Particular solutions in a convex quadrilateral

The vertices are A(0, 0), B(8, 2), C(9, 4) and D(8, 7), anticlockwise. Enclose the lowest eigenvalues of the continuum −∇² with hard walls.

Bounds are rounded outwards (lower ones down, upper ones up), and the relative error ε is rounded up.

In polar coordinates about a corner, with θ = 0 on the next side and continuous across the polygon, write [ν] = J_ν(1.1r) sin νθ. If ν is a multiple of 180°/angle, this vanishes on both adjacent sides. The sum u of the terms below solves −∇²u = 1.1²u exactly, and is fitted to be small on the walls. Every fit starts from an accurate finite-element estimate of the level.

corner | angle | terms | r, θ at (6.5, 3.5) | value there
A | 27.15° | 0.55[6.630] | 7.382, 14.3° | 0.1883
B | 130.60° | 1.26[1.378] − 0.93[2.756] + 0.98[4.135] + 0.43[5.513] + 1.15[6.891] | 2.121, 71.6° | 0.6927
C | 135° | 0.76[4/3] + 0.56[8/3] + 0.54[4] − 0.01[16/3] + 1.23[20/3] + 0.85[8] | 2.550, 82.9° | 0.1925
D | 67.25° | −0.19[2.677] | 3.808, 25.6° | −0.0768

side | u at its midpoint, corner by corner | proved bound on its size along the side
AB | −0.0355 + 0.0349 = −0.0006 | 0.028
BC | 0.051 − 0.039 = 0.012 | 0.023
CD | −0.044 + 0.046 = 0.002 | 0.037
DA | 0.406 − 0.409 = −0.003 | 0.026

On the disc of radius 1.6 about (6.5, 3.5), the angular mean of u is 0.997 J₀(1.1r), whose square integrates to 0.997²π×1.6²(J₀² + J₁²), with J₀ = 0.363 and J₁ = 0.581 at the rim. So ‖u‖ ≥ 1.93. Then ε = (wall maximum)√area/‖u‖ ≤ 0.037√22.5/1.93 ≤ 0.091, and Moler–Payne puts a level between 1.1²/(1 ± ε), in [1.10, 1.34]. It is λ₁, since finite elements prove λ₂ ≥ 2.13. Longer sums, with the wavenumber refitted, give:

terms | relative error ε | lower | upper | time
16 | 0.077 | 1.12 | 1.32 | 0.1 s
24 | 0.0084 | 1.210 | 1.231 | 0.2 s
32 | 0.0020 | 1.2178 | 1.2227 | 0.2 s
40 | 0.00040 | 1.21975 | 1.22074 | 0.3 s
48 | 0.00072 | 1.2193 | 1.2212 | 0.4 s

With one corner left out and all 32 terms placed at the others, ε is 0.045 without C (ν = 4/3), 0.032 without B (ν = 1.378), 0.0099 without D (ν = 2.677) and 0.0020 without A (ν = 6.630).

Higher levels are enclosed in the same way, and numbered by finite-element bounds on their neighbours.

level | the one before ≤ | the next ≥ | ε, 48 terms | enclosure
2 | 1.23 | 3.12 | 0.0022 | 2.1480 to 2.1576
3 | 2.16 | 3.76 | 0.00069 | 3.1597 to 3.1642
4 | 3.17 | 4.43 | 0.0016 | 3.814 to 3.827